Chiral XY chain in the potential 0.4(1 − cos x)

An infinite classical chain has planar spins at angles xᵢ, and H = Σ [W(xᵢ₊₁ − xᵢ) + V(xᵢ)], with W(d) = 1 − cos(d − a) and V(x) = 0.4(1 − cos x). Bound the least energy per site, E₀, over all configurations and mean twists, for a = 30°, 75°, 100°, 105°, 135° and 155°.

Bounds are rounded outwards (lower ones down, upper ones up). Gaps come from the printed bounds.

Give the link from x to y the energy W(y − x) + (V(x) + V(y))/2 + u(y) − u(x). For any bounded u the last two terms telescope, so the cheapest link bounds E₀ from below. The symmetry (x, y) → (−y, −x) allows an odd u, so take u = Σ bₘ sin mx, with m = 1 to n. A linear program chooses the bₘ, and interval arithmetic on a refined grid, with a bound on the curvature between its points, proves each minimum. By periodicity only |y − x − a| ≤ π matters.

For a = 30°, the trial state, from a search of periodic ones, has every x = 0°. It gives E₀ ≤ 0.13398, while states with mean steps of 51.4° and 60° lie 208% and 264% higher (such comparisons use unrounded energies, and omit rivals with periods over 7 sites, which can lie closer or slightly lower). With u = 0 a cheapest link runs from about −14° to 14°, and changes sin x by 0.48, which a chain cannot do on average. Percentages are relative to the upper bound.

n | bₘ | lower bound | gap
0 | – | 0.0124 | 91%
1 | 0.5 | 0.13397 | 0.0075%

For a = 75°, the trial state takes x = 0°, 56.9°, 133.3°, 226.7°, 303.1° and repeats 360° further on, a mean step of 72°. It gives E₀ ≤ 0.37250, while states with mean steps of 60° and 90° lie 5.7% and 11% higher. With u = 0 a cheapest link runs from about −34° to 34°, and changes sin x by 1.1.

n | bₘ | lower bound | gap
0 | – | 0.0757 | 80%
1 | 0.26 | 0.3454 | 7.3%
2 | 0.2622, 0.0144 | 0.37111 | 0.37%
3 | 0.2617, 0.0144, 0.0007 | 0.37215 | 0.094%

For a = 100°, the trial state has 29 relaxed values of x (not listed) and repeats 2880° further on, a mean step of 99.3°. It gives E₀ ≤ 0.38284, while states with mean steps of 102.9° and 90° lie 0.52% and 3.1% higher. With u = 0 a cheapest link runs from about −46° to 46°, and changes sin x by 1.4.

n | bₘ | lower bound | gap
0 | – | 0.131 | 66%
1 | 0.168 | 0.3656 | 4.5%
2 | 0.1673, 0.0087 | 0.38240 | 0.11%

For a = 105°, the trial state takes x = 0°, 93.8°, 210.5°, 315.6°, 404.4°, 509.5°, 626.2° and repeats 720° further on, a mean step of 102.9°. It gives E₀ ≤ 0.38430, while states with mean steps of 90° and 120° lie 7.5% and 9.0% higher. With u = 0 a cheapest link runs from about −48° to 48°, and changes sin x by 1.5. A step is skipped if the linear program's unrounded optimum gains under 0.1% on the step before.

n | bₘ | lower bound | gap
0 | – | 0.144 | 63%
1 | 0.153 | 0.3675 | 4.4%
2 | 0.1529, 0.0082 | 0.38344 | 0.22%
3 | – | gains under 0.1% | –
5 | – | gains under 0.1% | –
8 | – | gains under 0.1% | –

For a = 135°, the trial state takes x = −0.6°, 128.6°, 275.8°, 400.1°, 539.2°, 678.6°, 802.8°, 949.9° and repeats 1080° further on, a mean step of 135°. It gives E₀ ≤ 0.38822, while states with mean steps of 144° and 120° lie 3.3% and 8.0% higher. With u = 0 a cheapest link runs from about −62° to 62°, and changes sin x by 1.8.

n | bₘ | lower bound | gap
0 | – | 0.230 | 41%
1 | 0.083 | 0.3762 | 3.1%
2 | 0.0819, 0.0081 | 0.38694 | 0.33%
3 | 0.0823, 0.0080, 0.0014 | 0.38779 | 0.11%

For a = 155°, the trial state takes x = 48.2°, 209.8°, 360°, 510.2°, 671.8°, 816.3°, 983.7° and repeats 1080° further on, a mean step of 154.3°. It gives E₀ ≤ 0.38941, while states with mean steps of 144° and 180° lie 4.5% and 21% higher. With u = 0 a cheapest link runs from about −72° to 72°, and changes sin x by 1.9.

n | bₘ | lower bound | gap
0 | – | 0.2947 | 24%
1 | 0.0443 | 0.3789 | 2.7%
2 | 0.0427, 0.0113 | 0.38718 | 0.57%
3 | 0.0432, 0.0122, 0.0014 | 0.38922 | 0.049%

The lower bounds took 4 s.